Relaxation rate of the Fredrickson–Andersen chain with a softened constraint

In equilibrium the sites of an infinite chain independently hold 0 or 1, with probabilities 1/2 and 1/2. Site i is redrawn at rate 1 if at least one of the sets {i − 1} and {i + 1} holds only 1's, and at rate 1/4 otherwise. Bound the generator's gap Δ.

All bounds are rounded outwards (lower ones down, upper ones up). The percentage width comes from the printed bounds, as does the percentage after “at least”, which is rounded down.

Minus the generator is H = Σhᵢ, where hᵢ = g(1 − average over site i), and the rate g depends on the context, which is written with a dot for that site. Comparison with independent sites gives Δ ≥ 1/4.

On 2 free sites (in parentheses) between fixed ones, the nonzero blocks of H are
0(00,01,10,11)0: [[2,−1,−1,0], [−1,5,0,−4], [−1,0,5,−4], [0,−4,−4,8]]/8, characteristic polynomial x(8x − 5)(8x² − 15x + 4), eigenvalues 0, (15 − √97)/16, 5/8, (15 + √97)/16
0(00,01,10,11)1 (and 1 more with this spectrum): [[5,−4,−1,0], [−4,8,0,−4], [−1,0,5,−4], [0,−4,−4,8]]/8, eigenvalues 0, 1/2, 1, 7/4
1(00,01,10,11)1: [[2,−1,−1,0], [−1,2,0,−1], [−1,0,2,−1], [0,−1,−1,2]]/2, eigenvalues 0, 1 (×2), 2

On 3 free sites, the slowest blocks of H are
0(000,001,010,011,100,101,110,111)0: [[3,−1,−1,0,−1,0,0,0], [−1,6,0,−4,0,−1,0,0], [−1,0,9,−4,0,0,−4,0], [0,−4,−4,12,0,0,0,−4], [−1,0,0,0,6,−1,−4,0], [0,−1,0,0,−1,6,0,−4], [0,0,−4,0,−4,0,12,−4], [0,0,0,−4,0,−4,−4,12]]/8, characteristic polynomial x(2x − 1)(2x − 3)(4x − 7)(256x⁴ − 1152x³ + 1576x² − 837x + 148), eigenvalues 0, 0.376, 1/2, 0.677, 0.888, …
0(000,001,010,011,100,101,110,111)1 (and 1 more with this spectrum): [[6,−4,−1,0,−1,0,0,0], [−4,9,0,−4,0,−1,0,0], [−1,0,9,−4,0,0,−4,0], [0,−4,−4,12,0,0,0,−4], [−1,0,0,0,9,−4,−4,0], [0,−1,0,0,−4,9,0,−4], [0,0,−4,0,−4,0,12,−4], [0,0,0,−4,0,−4,−4,12]]/8, characteristic polynomial x(x − 1)(1024x⁶ − 8960x⁵ + 31024x⁴ − 54044x³ + 49432x² − 22190x + 3777), eigenvalues 0, 0.442, 0.719, 1, 1.45, …

A short certificate, checked exactly, is M = {h₁,h₂} + ΣᵢΣ_P aᵢ(P) g(P) Pᵢ ≥ 0, where h = Σg(P) P, with one projector P for each context:
context | g | a₁, a₂ | g − Σa
0·0 | 1/4 | −0.05, −0.07 | 0.37
0·1 | 1 | 0.6, 0.03 | 0.37
1·0 | 1 | 0.05, 0.58 | 0.37
1·1 | 1 | 0.3, 0.33 | 0.37
The anticommutators have total weight 1 at distance 1, as in H², and farther terms commute and have products ≥ 0. So the translates of M add up to at most H² − 0.37H, and Δ ≥ 0.37.

Upper bounds. A test function Σₓe^(ikx)uₓ gives Δ ≤ f/S, its Dirichlet form over its variance, per site. Below, [w] is 1 where the string w occurs and 0 elsewhere. For u = [000] at k = 0, f sums probability × rate × |change|² over one direction of each move that contributes: 00(1→0)00 1/32 × 1/8 × 9; 00(1→0)01 1/32 × 1/8 × 4; 00(1→0)1 1/16 × 1/2 × 1; 10(1→0)00 1/32 × 1/8 × 4; 10(1→0)01 1/32 × 1/8 × 1; 1(1→0)00 1/16 × 1/2 × 1. S is the Fourier sum of the covariances at all distances. The best few distinct bounds from each length of string, with k the best multiple of π/2 or π/3 for each u:
u | mean | covariance at distance 0, 1, … | k | S | f | Δ ≤
[0] | 1/2 | 1/4 | 0 | 1/4 | 13/64 | 13/16
[00] | 1/4 | 3/16, 1/16 | 0 | 5/16 | 3/16 | 3/5
[01] | 1/4 | 3/16, −1/16 | π | 5/16 | 21/64 | 21/20
[000] | 1/8 | 7/64, 3/64, 1/64 | 0 | 15/64 | 17/128 | 17/30
[101] | 1/8 | 7/64, −1/64, 1/64 | π | 11/64 | 19/128 | 19/22
[0000] | 1/16 | 15/256, 7/256, 3/256, 1/256 | 0 | 37/256 | 45/512 | 45/74
[00000] | 1/32 | 31/1024, 15/1024, 7/1024, 3/1024, … | 0 | 83/1024 | 113/2048 | 113/166
[000000] | 1/64 | 63/4096, 31/4096, 15/4096, 7/4096, … | 0 | 177/4096 | 273/8192 | 91/118
Optimizing u on 2, 3, 7, 9 sites (2, 4, 64, 256 parameters, 0.6 s) gives Δ ≤ 0.598, 0.527, 0.513684, 0.513681 at k = 0.

Lower bounds. Let εₘ be the least nonzero level of m consecutive terms with the worst fixed boundary. Terms more than 1 apart commute, so their products are ≥ 0, and ‖h‖ ≤ 1. Squaring the block and adding its translates, as Knabe did, then gives Δ ≥ (mεₘ − 1)/(m − 1). Gosset and Mozgunov's weights j(m + 1 − j) on the terms give (75/77)(ε₈ − 1/15) at m = 8. More flexibly, a semidefinite program makes Σᵢⱼhᵢhⱼ/(m − |i − j|) − γΣhᵢ/m + Y⊗1 − 1⊗Y ≥ 0 on the block, where Y acts on the excited states of m − 1 terms, within each class of strings that they connect. Over all translates Y cancels and only distant products are missing, so H² ≥ γH and Δ ≥ γ.
m | largest matrix | εₘ ≥ | that boundary | Knabe | Gosset–Mozgunov | unknowns in Y | γ | seconds
2 | 4 | 0.3219 | 0…0 | none | none | 4 | 0.382 | 0.02
3 | 8 | 0.3757 | 0…0 | 0.0635 | 0.105 | 24 | 0.483 | 0.02
4 | 16 | 0.4047 | 0…0 | 0.206 | 0.243 | 112 | 0.5097 | 0.05
5 | 32 | 0.4170 | 0…0 | 0.271 | 0.299 | 480 | 0.51320 | 0.2
6 | 64 | 0.4221 | 0…0 | 0.306 | 0.326 | 1984 | 0.513624 | 3
7 | 128 | 0.4244 | 0…0 | 0.328 | 0.341 | 8064 | 0.513673 | 98
8 | 256 | 0.4254 | 0…0 | 0.343 | 0.349 | – | not run | 0.1

What mattered at m = 6. Each version of that inequality is limited by a worst block state (uncertified), whose products at distance 0, 1, … add up to about the best γ, in units of its energy. With Y = 0 it has 33, 14, 3, 3, 14, 33% of its energy on successive terms, whereas Y forces equal shares.
version | % of its energy in the leading contexts | products by distance | γ
Y = 0 | 0·0: 62, 0·1: 18, 1·0: 18, 1·1: 2 | 0.530, −0.142, 0.023, 0.002, 0.0001, ≈0 | 0.412
no products beyond distance 1 | 0·0: 86, 0·1: 7, 1·0: 7, the rest: <1 | 0.357, 0.029 | 0.385
full | 0·0: 59, 0·1: 20, 1·0: 20, 1·1: 1 | 0.554, −0.123, 0.070, 0.011, 0.002, 0.0002 | 0.513624

So 0.513673 ≤ Δ ≤ 0.513681, a width of 0.0016% of the upper bound. The level ε₈ ≤ 0.4255, with 29, 15, 5, 1, 1, 5, 15, 29% of its energy on successive terms, lies at least 17% below Δ: the ends put it inside the bulk gap.